The saturation field of a Heisenberg magnet on a graph of five sites and five bonds

Site i has spin sᵢ and spin vector Sᵢ (ħ = 1). When −BΣᵢ Sᵢᶻ is added, the fully polarized state is a ground state exactly when B ≥ B*. Enclose B* for
  (a) H = S₁·S₂ + S₂·S₃ + S₂·S₄ + S₂·S₅ + S₄·S₅, with spin 2 on sites 1, 2 and 3; 3/2 on sites 4 and 5
  (b) H = S₁·S₂ + S₂·S₃ + 4S₂·S₄ + 4S₂·S₅ + 4S₄·S₅, with all spins 1/2
  (c) H = S₁·S₂ + S₂·S₃ + S₂·S₄ + S₂·S₅ + S₄·S₅, with all spins 1/2
  (d) H = S₁·S₂ + S₂·S₃ + S₂·S₄ + S₂·S₅ + S₄·S₅, with spin 1 on sites 1, 2 and 3; 3/2 on sites 4 and 5

Bounds are rounded outwards (lower ones down, upper ones up). Percentages come from the rounded numbers as printed.

(a) Put nᵢ = sᵢ − Sᵢᶻ ≥ 0 and let J be the couplings. Counted from the polarized state, the energy is Σ Jnᵢnⱼ + Σ (B − Σⱼ Jsⱼ)nᵢ plus the transverse exchange. With |A|² = A†A, that exchange is the cross part of W/2, where
  W = (1/14)|7S₁⁺ + 2S₂⁺|² + (1/14)|2S₂⁺ + 7S₃⁺|² + (1/21)|3S₂⁺ + 7S₄⁺ + 7S₅⁺|² + (4/3)|S₄⁺ − S₅⁺|².
The rest of W is Σ κᵢSᵢ⁻Sᵢ⁺, and Sᵢ⁻Sᵢ⁺ = nᵢ(2sᵢ + 1 − nᵢ) ≤ 2sᵢnᵢ. Both W and Σ Jnᵢnⱼ are nonnegative and can be dropped. So no number of flips lowers the energy once B ≥ Σⱼ Jsⱼ + κᵢsᵢ at every site:
site | Σⱼ Jsⱼ | κᵢ | field
1 | 2 | 7/2 | 9
2 | 7 | 2/7 + 2/7 + 3/7 = 1 | 9
3 | 2 | 7/2 | 9
4 | 7/2 | 7/3 + 4/3 = 11/3 | 9
5 | 7/2 | 7/3 + 4/3 = 11/3 | 9
So B* ≤ 9.

One magnon, made by Σ uᵢSᵢ⁻, lowers the energy if B < Σ Jsᵢsⱼ(uᵢ − uⱼ)²/Σ sᵢuᵢ². With u = (−2, 7, −2, −2, −2),
  B* ≥ [14·9²]/[7·2² + 2·7²] = 9. The bounds meet, so B* = 9.

(b) Now
  W = (1/13)|13S₁⁺ + S₂⁺|² + (1/13)|S₂⁺ + 13S₃⁺|² + (2/3)|2S₂⁺ + 3S₄⁺ + 2S₅⁺|² + (2/15)|2S₂⁺ + 5S₅⁺|² + (42/65)|S₂⁺|².
It is enough that B reach these fields:
site | Σⱼ Jsⱼ | κᵢ | field
1 | 1/2 | 13 | 7
2 | 5 | 1/13 + 1/13 + 8/3 + 8/15 + 42/65 = 4 | 7
3 | 1/2 | 13 | 7
4 | 4 | 6 | 7
5 | 4 | 8/3 + 10/3 = 6 | 7
So B* ≤ 7.

With u = (−1, 7, −1, −3, −3),
  B* ≥ [(1/2)·8² + 2·10²]/[1² + (1/2)·7² + 3²] = 464/69 ≥ 6.7246.

Hence 6.7246 ≤ B* ≤ 7, a gap of 4.1% of the lower bound. Numerically (uncertified) B* ≈ 6.7604, so the upper bound has 87% of the slack.

(c) Now
  W = (1/4)|4S₁⁺ + S₂⁺|² + (1/4)|S₂⁺ + 4S₃⁺|² + (1/2)|S₂⁺ + 2S₄⁺ + 2S₅⁺|² + |S₄⁺ − S₅⁺|².
It is enough that B reach these fields:
site | Σⱼ Jsⱼ | κᵢ | field
1 | 1/2 | 4 | 5/2
2 | 2 | 1/4 + 1/4 + 1/2 = 1 | 5/2
3 | 1/2 | 4 | 5/2
4 | 1 | 2 + 1 = 3 | 5/2
5 | 1 | 2 + 1 = 3 | 5/2
So B* ≤ 5/2.

With u = (−1, 4, −1, −1, −1),
  B* ≥ [5²]/[2·1² + (1/2)·4²] = 5/2 = 2.5. The bounds meet, so B* = 5/2 = 2.5.

(d) Now
  W = (1/5)|5S₁⁺ + S₂⁺|² + (1/5)|S₂⁺ + 5S₃⁺|² + (1/15)|3S₂⁺ + 5S₄⁺ + 5S₅⁺|² + (2/3)|S₄⁺ − S₅⁺|².
It is enough that B reach these fields:
site | Σⱼ Jsⱼ | κᵢ | field
1 | 1 | 5 | 6
2 | 5 | 1/5 + 1/5 + 3/5 = 1 | 6
3 | 1 | 5 | 6
4 | 5/2 | 5/3 + 2/3 = 7/3 | 6
5 | 5/2 | 5/3 + 2/3 = 7/3 | 6
So B* ≤ 6.

With u = (−1, 5, −1, −1, −1),
  B* ≥ [5·6²]/[5·1² + 5²] = 6. The bounds meet, so B* = 6.